Density-matrix conditions for a C₁₀H₈ dication with one triangle and one heptagon in the Hubbard model

The neutral parent is C₁₀H₈, with the SMILES C1=CC=CC(=C2C=C2)C=C1. Its 10 carbons, numbered in that order, have one π orbital each, and the 11 bonds are 1–2–…–8, 9–10, 1–10, 5–9 and 6–8. The Hamiltonian is H = −t Σ hᵢⱼ + U Σ nᵢ↑nᵢ↓, where hᵢⱼ = Σσ (c†ᵢσ cⱼσ + h.c.) hops along a bond. Here t = 1 and U = 1.5, so energies are in units of t.

We bound E₀, the lowest energy of this finite lattice model with eight π electrons and any spin, by minimizing ⟨H⟩ under conditions that every two-electron density matrix obeys. The dual solutions are verified in interval arithmetic.

Bounds are rounded outwards (lower ones down, upper ones up). Gaps, gains and their percentages come from the printed numbers.

The Hückel levels are −2.342, −1.869, −1.247, −1.212, 0.245, 0.445, 1, 1.118, 1.802 and 2.060, so eight free electrons close a shell below a gap of 1.457. The best determinant found gives E₀ ≤ −10.9177 and a Lanczos vector of spin 0 over 44,100 determinants gives E₀ ≤ −11.2243, a correlation energy of 0.3066.

Averaged over spin rotations and the four permutations of the atoms that preserve H, the one- and two-electron density matrices have 1001 distinct entries, which fix ⟨H⟩ and are tied by ⟨Σnᵢ⟩ = 8 and ⟨c†c(Σnᵢ − 8)⟩ = 0. Condition D asks for ⟨A†A⟩ ≥ 0 for every combination A of products cc, which gives blocks of 55 singlet and 45 triplet pairs. Alone, it lets all 28 electron pairs take the ground state of two electrons with the one-body terms divided by 7. That energy is at least −0.6162 for a singlet and −0.6016 for a triplet, so E₀ ≥ 28×(−0.6162) = −17.2536. This puts 6.76 electrons in one orbital.

Q does the same for c†c†, and G for c†c less a constant, with 100 charge and 100 spin operators. T1 and T2 ask for ⟨A†A + AA†⟩ ≥ 0 with A made of ccc or of c†cc, in which three-electron terms cancel; T2 has 1000 spin-½ and 450 spin-3/2 operators. Symmetry splits the blocks further.

conditions | largest block | seconds | E₀ ≥ | gap/correlation energy
DQ | 28 | 0.9 | −11.981 | 247%
DG | 46 | 3.7 | −11.2890 | 21%
DQG | 46 | 3.9 | −11.2696 | 15%
DQG + T1 | 130 | 15 | −11.2437 | 6.3%
DQG + T2 terms within a bond | 46 | 3.9 | −11.2696 | 15%
DQG + T2 terms on any two atoms | 126 | 6.3 | −11.2585 | 11%
DQG + T1 + T2 | 396 | 160 | −11.2280 | 1.2%

The optima found violate the missing conditions by these lowest eigenvalues, for A with a unit vector of coefficients over distinct products of spin orbitals.

optimum | Q (singlet, triplet) | G (charge, spin) | T1 (spin ½, 3/2) | T2 (spin ½, 3/2)
D | −2.9, −2.9 | −7.3, −20 | −3.0, −3.0 | −20, −20
DQ | imposed | −0.14, −0.16 | −0.051, −0.019 | −0.22, −0.17
DG | −0.034, ≥ 0 | imposed | −0.034, −0.0058 | −0.039, −0.012
DQG | imposed | imposed | −0.0067, −0.0049 | −0.010, −0.0063
DQG + T1 | imposed | imposed | imposed | −0.0051, −0.0039

A most violated T2 operator at the DQG optimum has 2%, 51% and 47% of its weight on one, two and three atoms. Of the 0.0416 that T1 and T2 gain together, T1 alone brings 62% and T2 within bonds 0%. Taking one block out of DQG lowers its unrounded bound by 0.201 for G's spin block, 0.043 for D's singlets, 0.037 for G's charge block, 0.019 for Q's singlets and 0.014 for D's triplets, and by under 0.001 for Q's triplets. Some of the uncertified optimal moments compare with the symmetry-averaged trial state's as follows.

moment | DQ | DQG | all five | trial state
⟨n₁⟩ | 0.842 | 0.843 | 0.844 | 0.844
⟨n₃⟩ | 0.851 | 0.853 | 0.854 | 0.854
⟨n₅⟩ | 0.871 | 0.882 | 0.882 | 0.882
⟨n₆⟩ | 0.710 | 0.709 | 0.707 | 0.706
⟨n₁↑n₁↓⟩ | 0.063 | 0.127 | 0.133 | 0.134
⟨n₃↑n₃↓⟩ | 0.067 | 0.130 | 0.137 | 0.138
⟨n₄↑n₄↓⟩ | 0.059 | 0.120 | 0.127 | 0.128
⟨n₅↑n₅↓⟩ | 0.077 | 0.145 | 0.155 | 0.156
⟨n₆↑n₆↓⟩ | 0.031 | 0.092 | 0.096 | 0.096
⟨h₁₂⟩ | 1.203 | 1.223 | 1.227 | 1.228
⟨h₁,₁₀⟩ | 1.229 | 1.249 | 1.254 | 1.255
⟨h₃₄⟩ | 1.224 | 1.237 | 1.244 | 1.245
⟨h₄₅⟩ | 1.155 | 1.177 | 1.184 | 1.185
⟨h₅₆⟩ | 0.669 | 0.690 | 0.683 | 0.681
⟨S₁·S₂⟩ | −0.325 | −0.194 | −0.187 | −0.187
⟨S₁·S₁₀⟩ | −0.338 | −0.203 | −0.197 | −0.196
⟨S₃·S₄⟩ | −0.336 | −0.198 | −0.193 | −0.193
⟨S₄·S₅⟩ | −0.299 | −0.177 | −0.174 | −0.173
natural occupation 3 | 1.940 | 1.955 | 1.965 | 1.967
natural occupation 4 | 1.928 | 1.955 | 1.963 | 1.965
natural occupation 5 | 0.038 | 0.032 | 0.027 | 0.025
natural occupation 6 | 0.038 | 0.031 | 0.027 | 0.025

As U varies, the first three rungs give these lower bounds.

U | best determinant | trial spin | E₀ ≤ | DQ | DG | DQG | last gap/correlation energy
−4 | −20.638 | 0 | −22.320 | −113.239 | −22.645 | −22.617 | 18%
1 | −11.725 | 0 | −11.863 | −12.291 | −11.891 | −11.883 | 14%
2 | −10.110 | 0 | −10.647 | −11.742 | −10.767 | −10.731 | 16%
4 | −7.171 | 0 | −8.881 | −11.160 | −9.356 | −9.224 | 20%
8 | −4.789 | 0 | −7.046 | −10.687 | −8.271 | −7.981 | 41%
16 | −4.099 | 0 | −5.748 | −10.384 | −7.658 | −7.273 | 92%